Certified correlations of the spin-(3/2, ½) XXZ chain with single-ion anisotropy

Each cell n ∈ ℤ has spins aₙ and bₙ of lengths 3/2 and ½ (ħ = 1), and

H = Σₙ [aˣₙbˣₙ + aʸₙbʸₙ + bˣₙaˣₙ₊₁ + bʸₙaʸₙ₊₁ + 2 (aᶻₙbᶻₙ + bᶻₙaᶻₙ₊₁) − (aᶻₙ)²].

Bound the mean of O = aˣₙaˣₙ₊₁ + aʸₙaʸₙ₊₁, averaged over n, in every ground state, and then other correlations.

Bounds, including those on probabilities, are rounded outwards (lower ones down, upper ones up). Widths and probabilities come from the printed bounds.

The spectrum of O runs from about −2.803 to about 2.803. A matrix-product state of bond dimension χ = 16 has energy at most U = −5.436103 per cell. A ground state of H is a trial state for H + tΣₙO, so if that operator's energy is at least L(t), then t⟨O⟩ ≥ L(t) − U.

For t = 0.25, that operator is the sum of the translates of

K = 0.24 (aˣ₁bˣ₁ + aʸ₁bʸ₁) + 0.76 (aˣ₂bˣ₂ + aʸ₂bʸ₂) + 0.76 (bˣ₁aˣ₂ + bʸ₁aʸ₂) + 0.24 (bˣ₂aˣ₃ + bʸ₂aʸ₃) + 1.24 aᶻ₁bᶻ₁ + 0.76 aᶻ₂bᶻ₂ + 0.76 bᶻ₁aᶻ₂ + 1.24 bᶻ₂aᶻ₃ + 0.28 (aᶻ₁)² − 1.56 (aᶻ₂)² + 0.28 (aᶻ₃)² + 0.125 (aˣ₁aˣ₂ + aʸ₁aʸ₂) + 0.125 (aˣ₂aˣ₃ + aʸ₂aʸ₃).

The lowest sectors of K begin at −5.393 for total Sᶻ = ±3/2, −5.414 for ±5/2 and −5.4285 for ±7/2. So ⟨O⟩ ≥ (−5.429 + 5.436103)/0.25 ≥ 0.028.

For t = −0.25, take

K = 0.25 (aˣ₁bˣ₁ + aʸ₁bʸ₁) + 0.75 (aˣ₂bˣ₂ + aʸ₂bʸ₂) + 0.75 (bˣ₁aˣ₂ + bʸ₁aʸ₂) + 0.25 (bˣ₂aˣ₃ + bʸ₂aʸ₃) + 1.25 aᶻ₁bᶻ₁ + 0.75 aᶻ₂bᶻ₂ + 0.75 bᶻ₁aᶻ₂ + 1.25 bᶻ₂aᶻ₃ + 0.25 (aᶻ₁)² − 1.5 (aᶻ₂)² + 0.25 (aᶻ₃)² − 0.125 (aˣ₁aˣ₂ + aʸ₁aʸ₂) − 0.125 (aˣ₂aˣ₃ + aʸ₂aʸ₃).

The lowest sectors of K begin at −5.336 for total Sᶻ = ±3/2, −5.410 for ±5/2 and −5.44802 for ±7/2. So ⟨O⟩ ≤ (−5.449 + 5.436103)/(−0.25) ≤ 0.052.

Averaged over translations, any state's density matrix on the consecutive sites a₁, b₁, a₂, b₂, a₃, b₃ (written a₁…b₃) has equal marginals on its first and last four spins. Minimizing the energy over all such matrices, at round values of t picked with hindsight from the optimization below, gives:

t | L(t) | ⟨O⟩
−0.1 | −5.44006 | ≤ 0.0396
−0.05 | −5.43807 | ≤ 0.0394
−0.02 | −5.436914 | ≤ 0.0406
0.02 | −5.435435 | ≥ 0.0334
0.05 | −5.43437 | ≥ 0.0346
0.1 | −5.43266 | ≥ 0.0344

With t optimized for each side (in places only coarsely), and shown rounded, the interval closes as follows. Each row rests on separate certificates, which are not printed. Widths are fractions of the operator's spectral range.

best cluster tried of each length, by L(0) | L(0) | best t found (lower, upper) | ⟨O⟩ | width | time
a₁b₁a₂ | −5.491 | 1.3, −0.964 | 0.001 to 0.127 | 2.2% | 0.07 s
a₁…b₂ | −5.4389 | 0.076, −0.278 | 0.033 to 0.091 | 1.0% | 0.1 s
a₁…a₃ | −5.436168 | 0.059, −0.056 | 0.0347 to 0.0392 | 0.080% | 0.6 s
a₁…b₃ | −5.436167 | 0.061, −0.057 | 0.0348 to 0.0392 | 0.078% | 4 s

Without any U, a₁…b₃ allows −2.537 to 2.537; with U = −5.24999 (χ = 1), −0.121 to 0.251.

The same method bounds other means. The last two columns, from the density matrix that gives L(0) and from the trial state, are uncertified.

operator | spectral range | proved on a₁…b₃ | width | at L(0) | trial state
aˣₙbˣₙ + aʸₙbʸₙ | 2 | −0.1897 to −0.1799 | 0.49% | −0.1848 | −0.1846
aᶻₙbᶻₙ | 1.5 | −0.7170 to −0.7142 | 0.19% | −0.7156 | −0.7157
(aᶻₙ)² | 2 | 2.2024 to 2.2059 | 0.18% | 2.2042 | 2.2043
aᶻₙaᶻₙ₊₁ | 4.5 | 2.1779 to 2.1831 | 0.12% | 2.1805 | 2.1806
aˣₙaˣₙ₊₁ + aʸₙaʸₙ₊₁ | 5.606 | 0.0348 to 0.0392 | 0.078% | 0.0370 | 0.0357
bᶻₙbᶻₙ₊₁ | 0.5 | 0.2267 to 0.2284 | 0.34% | 0.2276 | 0.2276
bˣₙbˣₙ₊₁ + bʸₙbʸₙ₊₁ | 1 | 0.0110 to 0.0124 | 0.14% | 0.0117 | 0.0113
aᶻₙbᶻₙ₊₁ | 1.5 | −0.7058 to −0.7022 | 0.24% | −0.7040 | −0.7040
aˣₙbˣₙ₊₁ + aʸₙbʸₙ₊₁ | 2 | −0.0132 to −0.0031 | 0.51% | −0.0087 | −0.0043

These averages over n have consequences. The spin aₙ has z component ±3/2 with mean probability 97.6 to 97.8%.